Zero-point isotope shift between ⁴⁰Ca¹²⁸Te and ⁴⁰Ca¹³⁰Te

The ¹Σ⁺ state of ⁴⁰Ca¹²⁸Te, not rotating, is modelled in cm⁻¹ on the whole line by

H = −0.7972327 d²/dx² + V, V = 23100y² − 300y³ − 800y⁴ − 500y⁵, y = 1 − e⁻ˣ < 1.

Here x = 1.2(r − 2.741) for a bond length r in Å, and the reduced mass 30.44906 u gives the kinetic coefficient K = 0.7972327. V was fitted to CCSD(T)/def2-TZVPP energies from 2.42 to 3.03 Å (rms error 0.8 cm⁻¹ about its unrounded minimum) and made to keep a single well outside that range; the rounded numbers define H.

For ⁴⁰Ca¹³⁰Te (reduced mass 30.56117 u) V is the same and K = 0.7943081. With E(K) the lowest eigenvalue, bound Δ = E(0.7972327) − E(0.7943081), and the rms spread of r in ⁴⁰Ca¹²⁸Te. All claims are about this model, not about experiment.

Bounds, including derived ones and any figure marked "at least", are rounded outwards (lower ones down, upper ones up). Percentages of Δ come from the printed bounds, and ⟨V⟩ is the printed upper bound less the kinetic energy.

Sturm's theorem gives V ≥ 21500y², a Morse curve, so at each K used below

E(K) ≥ √(21500K) − K/4.

This is 130.72 for ⁴⁰Ca¹²⁸Te and 130.48 for ⁴⁰Ca¹³⁰Te. The state exp(−px − be⁻ˣ) has kinetic energy Kp/2. For ⁴⁰Ca¹²⁸Te, p = 169.69 and b = 170.2 give 67.6412084 and ⟨V⟩ ≈ 67.8420505, so E ≤ 135.4832589, with energy variance 0.01501. For ⁴⁰Ca¹³⁰Te, p = 169.99 and b = 170.5 give 67.5122170 and ⟨V⟩ ≈ 67.7227140, so E ≤ 135.2349310, with energy variance 0.01446. From V ≥ 21500y², the next levels are at least 390.9 and 390.2. Temple's inequality subtracts 0.01501/255.42 and 0.01446/254.97, leaving the lower bounds 135.4832001 and 135.2348742.

Subtracting gives −4.6 ≤ Δ ≤ 5.1 with the Morse bound, which does not even fix the sign. But H is linear in K, so E(K) is concave, and the slope Δ/0.0029246 lies between those of chords reaching a distance h further out on either side, to fictitious masses. Errors in E are then multiplied by 0.0029246/h, while curvature costs more as h grows. With h = 0.4, the Morse formula gives E(1.1972327) ≥ 160.13 and E(0.3943081) ≥ 91.97, so

(160.13 − 135.4832589)/0.4 ≤ Δ/0.0029246 ≤ (135.234931 − 91.97)/0.4, or 0.18 ≤ Δ ≤ 0.32.

The table repeats this with three grades of bound on E, each also calculated at the fictitious masses. The last multiplies the trial state by a sextic in y (4 ms per mass), which gives [135.4832389, 135.4832390] and [135.2349123, 135.2349124] for the two real ones.

Δ from | Morse | Temple | Temple, 7 functions
subtraction | [−4.6, 5.1] | [0.24826, 0.24839] | [0.2483265, 0.2483267]
h = 0.4 | [0.18, 0.32] | [0.222, 0.292] | [0.222, 0.292]
h = 0.1 | [0.09, 0.39] | [0.240, 0.257] | [0.240, 0.257]
h = 0.03 | [−0.23, 0.71] | [0.2457, 0.2510] | [0.2457, 0.2510]
h = 0.008 | [−1.6, 2.0] | [0.2474, 0.2493] | [0.2474, 0.2492]
h = 0.002 | [−7, 8] | [0.24785, 0.24880] | [0.24794, 0.24872]

With the Morse bound, chords at h = 0.4 narrow the width from 3910% of Δ to 56%. With Temple's, subtraction (0.052% of Δ) beats the best chords (0.38%, at h = 0.002). With 7 functions, subtraction (8.1×10⁻⁵% of Δ) beats the best chords (0.31%, at h = 0.002). The table's best ends give 0.2483265 ≤ Δ ≤ 0.2483267 cm⁻¹. The harmonic rule √23100·(√0.7972327 − √0.7943081) = 0.2491430 is too high by at least 0.00081; less the Morse term 0.0029246/4 it is 0.2484119, too high by at least 8.5×10⁻⁵.

The slope dE/dK is ⟨−d²/dx²⟩. Chords to K = 0.7972327 ± 0.0008, with 11 functions, put it between 84.81 and 84.853, so Heisenberg's inequality gives Var x ≥ 1/(4·84.853). In the other direction, the sum rule Σₙ(Eₙ − E₀)|x₀ₙ|² = 0.7972327 gives Var x ≤ 0.7972327/(E₁ − E₀). From V ≥ 21500y², E₂ ≥ 649, and Lehmann's method with 10 functions proves E₁ − E₀ ≥ 269.702. Dividing by the scale 1.2 Å⁻¹, the rms spread of r in ⁴⁰Ca¹²⁸Te lies in [4.5232, 4.5308] pm. A grid solution has 4.5273 pm, with 0.30% of the sum rule beyond n = 1 (both uncertified). The harmonic value 4.51645 pm is too low by at least 0.0067 pm.

Gaps and ratios use the printed bounds unless stated. Intermediate decimals and uncertified values are each rounded from full precision.